Ground-state energy of soft matter in 3 dimensions with the flat-topped repulsion exp(−(r/0.9)⁸)

Identical classical particles lie in 3 dimensions at mean density 1, with the pair energy v(r) = exp(−(r/0.9)⁸). They may coincide. Bound e₀, the infimum of the energy per particle e over all periodic configurations, with any cell and any number of particles in it.

Bounds are rounded outwards (lower ones down, upper ones up) after allowing for numerical error, which can move even a round value. Unless stated otherwise, gaps come from the printed bounds, and shares of the gap are rounded so that they add up.

Poisson summation gives, for any smooth and rapidly falling radial h,
e = [ĥ(0) − h(0)]/2 + ½ Σ n (v − h)(r) + ½ Σ m ĥ(k),
where n is the mean number of partners at distance r, m ≥ 0 is the Bragg intensity at |k| > 0 (1 for each reciprocal vector of a lattice), and transforms use exp(−2πik·x). The first term is Cohn and Kumar's bound if h ≤ v and ĥ ≥ 0. Numerically v̂(0) = 2.714, and v̂ dips to −0.18 at k = 1.04, so h = v isn't allowed. The bcc crystal has its first Bragg shell at 1.122, and putting that at the dip would take (1.122/1.04)³ = 1.3 particles per site.

The best trial crystal from a wider scan, and four of its rivals, with each pair on a site costing v(0) = 1. Both v and e use the unrounded r, and e covers all shells, with the tail bounded.
crystal | per site | first three r (n) on other sites | v(r) | e, at most
fcc | 1 | 1.122 (12), 1.587 (6), 1.944 (24) | 0.00287, <10⁻¹², <10⁻¹² | 0.01722
ideal hcp | 1 | 1.122 (12), 1.587 (6), 1.833 (2) | 0.00287, <10⁻¹², <10⁻¹² | 0.01722
bcc | 1 | 1.091 (8), 1.26 (6), 1.782 (12) | 0.00940, 3.93×10⁻⁷, <10⁻¹² | 0.0376
fcc | 2 | 1.414 (24), 2 (12), 2.449 (48) | <10⁻¹², <10⁻¹², <10⁻¹² | 0.501
bcc | 2 | 1.375 (16), 1.587 (12), 2.245 (24) | <10⁻¹², <10⁻¹², <10⁻¹² | 0.501

A certificate of degree 3. With x = πr² and y = πk², the transform takes x, x², x³ times e⁻ˣ to 1.5 − y, 3.75 − 5y + y², 13.125 − 26.25y + 10.5y² − y³ times e⁻ʸ. So
h = (0.144 + 0.0135x + 0.0253x² − 0.00821x³) e⁻ˣ has
ĥ = (0.15136875 + 0.0755125y − 0.060905y² + 0.00821y³) e⁻ʸ.
Interval arithmetic proves h ≤ v and ĥ ≥ 0. It's nearly tight at r = 1.16 (v = 0.0004925, h = 0.0004811) and k = 1.16 (ĥ = 3.5×10⁻⁵). With ĥ(0) = 0.15137 it gives e₀ ≥ 0.003.

Higher degrees, verified in the same way, with the best of five widths. Gaps are relative to the upper bound. The shells (uncertified) are the first with a weight over 0.001 in the relaxed optimum, the cheapest n, m ≥ 0 that obey Poisson's formula to that degree. No configuration need have them.
degree | x/πr² | r (n) | k (m) | lower bound | gap | seconds (for that width)
3 | 1 | 1.158 (14.6) | 1.158 (14.6) | 0.0040 | 77% | 0.08
7 | 1 | 1.144 (13.5), 1.918 (33.5) | 1.144 (13.5), 1.918 (33.5) | 0.00755 | 56% | 0.09
15 | 1 | 1.142 (13.4), 1.873 (25.2), 2.254 (24.4) | 1.142 (13.4), 1.873 (25.2) | 0.00808 | 53% | 0.1
27 | 1 | 1.142 (13.4), 1.871 (24.9), 2.243 (23.8) | 1.142 (13.4), 1.871 (24.9) | 0.00809 | 53% | 0.1
41 | 2 | 1.142 (13.4), 1.871 (24.9), 2.243 (23.8) | 1.142 (13.4), 1.871 (24.9) | 0.00809 | 53% | 0.2
So 0.00809 ≤ e₀ ≤ 0.01722.

The gap, from unrounded values, shell by shell in the best trial state:
shell | n or m | share of gap
r = 1.122 | 12 | 30.6%
r = 1.587 | 6 | 28.7%
r = 1.944 | 24 | 0.9%
k = 1.091 | 8 | 13.4%
k = 1.26 | 6 | 22.8%
k = 1.782 | 12 | 1.9%
Farther shells supply 1.7%.

The last h also proves e₀ ≥ 0.145137ρ − 0.137047 at every density ρ.